Bounds along a uniform stretch of BeH₂⁴⁺ (line)

Two electrons move in the continuum around fixed nuclei: H(1), Be and H(2) lie on a line in that order, with spacing R. In atomic units Ĥ = h₁ + h₂ + 1/r₁₂ + 8.5/R, with h = −∇²/2 − 1/r_H(1) − 4/r_Be − 1/r_H(2), and the last term of Ĥ is the Coulomb energy among the centres. A third electron is also added, with its own h and repulsions. The point group is D∞h, of whose rotations about the z axis only multiples of 45° are used to sort the states. Enclose the lowest singlet, triplet, doublet and quartet at R = 0.8, 1.25 and 2, and the two-electron levels between those sizes.

Bounds are rounded outwards (lower ones down, upper ones up), with a²L rounded down and the tangents' coefficients up. Gaps come from the printed numbers.

Certified lower bounds on the lowest few levels of h are:

R | 1σg | 1σu | 2σg | 1πu
0.8 | −10.500 | −4.492 | −3.710 | −3.686
1.25 | −9.603 | −3.899 | −3.519 | −3.306
2 | −9.003 | −3.200 | −3.059 | −2.917

The electrons' repulsion is positive, so filling those levels gives a lower bound, called bare. Bazley's bound restores part of the repulsion, by the Cauchy–Schwarz inequality 1/r₁₂ ≥ (Q r₁₂ Q)⁻¹ on a set Q of orbital pairs. Correlated Gaussians give the upper bound. If that lies below Bazley's bound ρ on the next level of the same symmetry (or a later one, if several are treated together), their residual, weighted by the inverse kinetic energy, gives a third lower bound (Temple and Lehmann). The lowest singlet has no node and so is totally symmetric, while for other spins the lower bounds are taken over every symmetry and Gaussians are tried in the likeliest. The leading configurations' weights are uncertified. These first tables omit the Coulomb energy among the centres, and give in brackets the gap to the upper bound as a share of the trial function's mean electron repulsion W.

R | lowest singlet found | W | bare | Bazley | ρ | best enclosure
0.8 | ¹Σg⁺ (1σg)² 98% | 2.213 | −21.000 | −18.795 (7.2%) | −13.165 | [−18.6364742, −18.6364613] (0.00058%)
1.25 | ¹Σg⁺ (1σg)² 98% | 2.189 | −19.206 | −17.046 (8.5%) | −12.204 | [−16.86062106, −16.86061510] (0.00027%)
2 | ¹Σg⁺ (1σg)² 98% | 2.190 | −18.006 | −15.811 (7.1%) | −11.284 | [−15.65608453, −15.65608084] (0.00017%)

R | lowest triplet found | W | bare | Bazley | ρ | best enclosure
0.8 | ³Σu⁺ 1σg 1σu 98% | 1.018 | −14.992 | −13.946 (1.4%) | −11.926 | [−13.931536, −13.931405] (0.013%)
1.25 | ³Σu⁺ 1σg 1σu 98% | 0.866 | −13.502 | −12.603 (1.5%) | −10.934 | [−12.590117, −12.589997] (0.014%)
2 | ³Σu⁺ 1σg 1σu 95%, 1σg 2σu 4% | 0.714 | −12.203 | −11.426 (1.2%) | −10.347 | [−11.417825, −11.417637] (0.026%)

R | lowest doublet found | W | bare | Bazley | ρ | best enclosure
0.8 | ²Σu⁺ | 4.086 | −25.492 | −21.217 (4.6%) | −19.758 | [−21.0485, −21.0292] (0.47%)
1.25 | ²Σu⁺ | 3.743 | −23.105 | −19.200 (5.4%) | −17.956 | [−19.004, −18.99680] (0.19%)
2 | ²Σu⁺ | 3.382 | −21.206 | −17.571 (4.8%) | −16.691 | [−17.540, −17.40796] (3.9%)

R | lowest quartet found | W | bare | Bazley | ρ | best enclosure
0.8 | ⁴Σu⁺ | 2.355 | −18.702 | −16.209 (1.1%) | −15.024 | [−16.1958, −16.1828] (0.55%)
1.25 | ⁴Σu⁺ | 2.038 | −17.021 | −14.858 (1.1%) | −13.732 | [−14.83756, −14.83529] (0.11%)
2 | ⁴Σu⁺ | 1.655 | −15.262 | −13.418 (0.78%) | −12.592 | [−13.40830, −13.40503] (0.20%)

R | triplet − singlet with Bazley's bounds | with the best
0.8 | [4.6904613, 4.863595] | [4.7049253, 4.7050692]
1.25 | [4.25761510, 4.456003] | [4.27049810, 4.27062406]
2 | [4.23008084, 4.393363] | [4.23825584, 4.23844753]

Scaling lengths by R turns R²Ĥ into a kinetic energy plus R times a fixed potential, so for the total energy R²E is concave. At each size a, adding the centres' unrounded energy gives totals L ≤ E ≤ U. Chords of a²L bound R²E from below, and the trial function, of kinetic energy T, gives the tangent a²T + a(U − T)R from above. U is raised by 0.0001, which covers the rounding of T for R ≥ a/2.

a | singlet [L, U] | T | a²L | tangent | halfway to the next size
0.8 | [−8.0115, −8.0113] | 13.8649 | −5.1274 | 8.8736 − 17.5009R | E(1.025) ∈ [−10.0, −8.6]
1.25 | [−10.0607, −10.0605] | 13.6462 | −15.7199 | 21.3222 − 29.6333R | E(1.625) ∈ [−11.7, −10.1]
2 | [−11.4061, −11.4059] | 13.6530 | −45.6244 | 54.6120 − 50.1178R | —

a | triplet [L, U] | T | a²L | tangent | halfway to the next size
0.8 | [−3.3066, −3.3063] | 10.7190 | −2.1163 | 6.8602 − 11.2202R | E(1.025) ∈ [−5.32, −4.43]
1.25 | [−5.7902, −5.7898] | 9.8201 | −9.0472 | 15.3440 − 19.5123R | E(1.625) ∈ [−7.15, −6.20]
2 | [−7.1679, −7.1675] | 9.2080 | −28.6716 | 36.8320 − 32.7510R | —